A two-dimensional donor in a 60° sector with a harmonic potential: Temple and Lehmann bounds

In effective atomic units, H = −½∇² − 2/r + 0.03125r² acts in the 2D continuum region r < 4, 0 < φ < π/3, with ψ = 0 at r = 4 and ψ = 0 on the flat part of the boundary. Enclose E, the lowest level with the angular factor sin 3φ. Levels are counted within that sector.

Bounds, including intermediate ones, are rounded outwards (lower ones down, upper ones up). Gaps and percentages come from the printed numbers.

If E < ρ ≤ E₂, the second level, then (H − E)(H − ρ) ≥ 0. That gives Temple's E ≥ ⟨H⟩ − variance/(ρ − ⟨H⟩) whenever ⟨H⟩ < ρ. The term 0.03125r² is at least 0. Removing the wall at r = 4 lowers every level, to the Coulomb level n = 3 + 3/2 = 9/2, so E₂ ≥ −2²/(2·4.5²) ≥ −0.09877. A share 0.23 of the kinetic energy holds −2/r above its level n = 7/2, −(8/49)/0.23. The other 0.77 sees the empty cavity, whose second level exceeds 2.977, so E₂ ≥ 0.77·2.977 − (8/49)/0.23 ≥ 1.582. The tangent 2/r ≤ (63/32)/r² + 32/63 turns the empty cavity's Bessel order 3 into 9/4. That function's second positive zero exceeds 8.757, so E₂ ≥ 8.757²/32 − 32/63 ≥ 1.888. Rounding down, take ρ = 1.8.

The angular factor is an eigenfunction of the angular Laplacian with eigenvalue −9. Put r = 4x and write the radial function as r³ f(x). On 0 < x < 1,
  Hf = [−x f″ − 7f′ − (16 − 16x³)f]/(32x).
The measure is x⁷ dx, and f needs f(1) = 0. The first three basis functions are
  f₁ = 1 − x,  Hf₁ = −(9/32)/x + 1/2 + ½x² − ½x³
  f₂ = x − x²,  Hf₂ = −(7/32)/x + ½x + ½x³ − ½x⁴
  f₃ = x² − x³,  Hf₃ = −1/2 + (11/32)x + ½x² + ½x⁴ − ½x⁵
i, j | ⟨fᵢ, fⱼ⟩ | ⟨fᵢ, Hfⱼ⟩ | ⟨Hfᵢ, Hfⱼ⟩
1, 1 | 1/360 | 2377/887040 | 36313/6150144
1, 2 | 1/495 | 3677/1647360 | 64637/10250240
2, 2 | 1/660 | 22661/11531520 | 71719/10250240
1, 3 | 1/660 | 361/192192 | 2414977/369008640
2, 3 | 1/858 | 4969/2882880 | 9358067/1254629376
3, 3 | 1/1092 | 3001/1921920 | 1157963/142571520

Alone, f₁ has ⟨H⟩ = 2377/2464 ≈ 0.965 and variance 1.195. Subtracting 1.195/0.835 ≈ 1.43 gives E ≥ −0.47.
The 2×2 secular equation 1059968ε² − 4159246ε + 2359465 = 0 has roots 0.68787 and 3.2361 (rounded up), so E ≤ 0.68787. Lehmann's vector, which maximizes the Temple bound, is near
  f = 5f₁ − 4f₂ = 5 − 9x + 4x²,
  Hf = −(17/32)/x + 5/2 − 2x + (5/2)x² − (9/2)x³ + 2x⁴,
with ⟨H⟩ = 105541/148512 ≈ 0.71066 and variance 0.063601. Subtracting 0.063601/1.0893 ≈ 0.05839 gives E ≥ 0.6522.
The 3×3 secular equation ε³ − 9.926339ε² + 21.79639ε − 10.45651 ≈ 0 has roots 0.67083, 2.2136 and 7.0421 (rounded up), so E ≤ 0.67083. Lehmann's vector is near
  f = 34f₁ − 52f₂ + 21f₃ = 34 − 86x + 73x² − 21x³,
  Hf = (29/16)/x + 13/2 − (601/32)x + (55/2)x² − 43x³ + (73/2)x⁴ − (21/2)x⁵,
with ⟨H⟩ = 103267/153760 ≈ 0.67161 and variance 0.001440. Subtracting 0.001440/1.128 ≈ 0.00128 gives E ≥ 0.67033.

More polynomials close the gap, which is given relative to Δ = E₂ − E ≈ 1.51:
functions | Ritz upper | Temple with Ritz's vector | Lehmann lower | gap/Δ | seconds
1 | 1.0 | −0.5 | −0.5 | 0.99 | 0.001
2 | 0.688 | 0.546 | 0.652 | 0.024 | 0.002
3 | 0.67083 | 0.66918 | 0.67037 | 3.0e-4 | 0.003
4 | 0.67080 | 0.67026 | 0.67057 | 1.5e-4 | 0.004
6 | 0.67077121 | 0.67077074 | 0.67077096 | 1.7e-7 | 0.008
8 | 0.670771186006 | 0.670771185961 | 0.670771185967 | 2.6e-11 | 0.01

The lower bound that each floor gives, with three functions (the last is min Hψ/ψ for a polynomial with one node):
floor | ρ | Lehmann
free atom | −0.09877 | no bound
shared kinetic energy | 1.582 | 0.670196
inverse-square tangent | 1.888 | 0.670443
local energy | 2.17 | 0.670718
At ρ = 1.8, raising the lower bound from 0.67037 to 0.670771185967 closes 87% of the 3-function gap.

The sector's lowest level of H + g/r is concave in g, with slope ⟨1/r⟩. Local-energy bounds put it above 0.71372 at g = 0.1, above 0.62763 at g = −0.1 and below 0.67078 at g = 0. The two chords give 0.4294 ≤ ⟨1/r⟩ ≤ 0.4315.